A four-state model of the dipole moment μ_z of HOO⁺, bounded by hand

HOO⁺ lies in the yz plane, with z pointing from O to O′ and H on the +y side. It has O–H = 1.03 Å, O–O′ = 1.19 Å and ∠HOO′ = 112°. Take the Coulomb Hamiltonian Ĥ of 10 electrons (6 more are frozen) in 8 orbitals: 4a′² 5a′² 6a′² 1a″² 7a′² of Hartree–Fock (RHF) in cc-pVDZ, and the 3 virtual combinations closest to the STO-3G space. A is the dipole moment μ_z, Σqz over all charges q, about the centre of nuclear charge (in D).

Keep only the RHF determinant Φ and the normalized parts 1a″² → 2a″² of ĤΦ, 1a″ → 2a″ of AΦ and 6a′ 1a″ → 2a″ 9a′ of ĤΦ. In that order, rounding defines a finite model. With rows separated by semicolons, the energy above Φ's, in 0.01 Eh, is
H = [0, 20, 0, 23; 20, 81, −19, 22; 0, −19, 55, −11; 23, 22, −11, 149],
and A = −1.44 + 0.1B, with
B = [0, 0, 37, 0; 0, −36, 37, 0; 37, 37, −18, 28; 0, 0, 28, −13].
Enclose ⟨B⟩ in the lowest eigenvector ψ of H, whose eigenvalue is E₀. Bounds are rounded outwards.

The bounds on s² and 2sΔ, and the second proof's energy U, are rounded up before they are used. Widths and the percentage come from the printed numbers.

Without its first row and column, H has Gershgorin discs that start at 81 − 19 − 22 = 40, 55 − 19 − 11 = 25 and 149 − 22 − 11 = 116. By interlacing, its second eigenvalue is at least β = 25. The discs of B give −120 ≤ B ≤ 84. A trial vector with mean energy U and variance σ² is within an angle of ψ whose sine s obeys s² ≤ σ²/(σ² + (β − U)²). If B has mean b and variance Δ² in it, splitting ψ along and across it gives b − 2sΔ − s²(b + 120) ≤ ⟨B⟩ ≤ b + 2sΔ + s²(84 − b).

Φ itself has U = b = 0, σ² = 20² + 23² = 929 and Δ² = 37² = 1369. So s² ≤ 929/(929 + 25²) ≈ 0.598, 2sΔ ≤ 57.3, and ⟨B⟩ lies in [−130, 108].

First-order perturbation theory gives (1, −20/81, 0/55, −23/149), and 20 times that rounds to v = (20, −5, 0, −3). Then v·v = 434, Hv = (−169, −71, 128, −97) and Bv = (0, 180, 471, 39), so U = −2734/434 ≈ −6.2995, σ² = 59395/434 − U² ≈ 97.171, b = −1017/434 ≈ −2.343 and Δ² = 255762/434 − b² ≈ 583.8. So s² ≤ 97.171/(97.171 + 31.3²) ≈ 0.0903, 2sΔ ≤ 14.6, and ⟨B⟩ lies in [−28, 21].

Correcting each entry but the first by its residual over H_ii − U gives (20, −5 + 102.5/87.3, −128/61.3, −3 + 115.9/155.3), and 5 times that rounds to v = (100, −19, −10, −11). Then v·v = 10582, Hv = (−633, 409, −68, 353) and Bv = (−370, 314, 2869, −137), so U = −74274/10582 ≈ −7.0189, σ² = 697203/10582 − U² ≈ 16.621, b = −70149/10582 ≈ −6.629 and Δ² = 8485426/10582 − b² ≈ 757.9. So s² ≤ 16.621/(16.621 + 32.019²) ≈ 0.0160, 2sΔ ≤ 6.97, and ⟨B⟩ lies in [−16, 2].

A second proof needs no gap. If H + λB − L is positive, its mean in ψ gives λ⟨B⟩ ≥ L − E₀ ≥ L − U, with U = −7.018 from the last v. Each L is just under the lowest eigenvalue of H + λB, found numerically, at the best of 12 round λ of each sign. For λ = 0.1 and L = −7.86 that matrix is [7.86, 20, 3.7, 23; 20, 85.26, −15.3, 22; 3.7, −15.3, 61.06, −8.2; 23, 22, −8.2, 155.56]. Eliminating from the last row up, exactly but shown rounded, leaves [4.4594, 16.7472, 4.9124; 16.7472, 82.1487, −14.1403; 4.9124, −14.1403, 60.6278], then [4.0614, 17.893; 17.893, 78.8507], and finally 4.0614 − 17.893²/78.8507 ≈ 0.001. All pivots are positive, so ⟨B⟩ ≥ (−7.86 + 7.018)/0.1 = −8.42.

For λ = −0.1 and L = −6.653 that matrix is [6.653, 20, −3.7, 23; 20, 91.253, −22.7, 22; −3.7, −22.7, 63.453, −13.8; 23, 22, −13.8, 156.953]. Eliminating from the last row up, exactly but shown rounded, leaves [3.2826, 16.7761, −1.6777; 16.7761, 88.1693, −20.7657; −1.6777, −20.7657, 62.2396], then [3.2373, 16.2163; 16.2163, 81.241], and finally 3.2373 − 16.2163²/81.241 ≈ 0.0004. All pivots are positive, so ⟨B⟩ ≤ (−6.653 + 7.018)/(−0.1) = −3.65.

The second proof's interval is 3.8 times narrower than the first proof's best. Together they put ⟨B⟩ in [−8.42, −3.65], and this model's ⟨A⟩ in [−2.282, −1.805] D. Diagonalization (uncertified) gives E₀ = −7.134, a second eigenvalue of 46.5 against β = 25, and ⟨B⟩ = −6.064, of whose size the width is 79%. With all ¹A′ states of these orbitals, ⟨A⟩ would be −1.65; the bounds cover neither the truncation nor the rounding.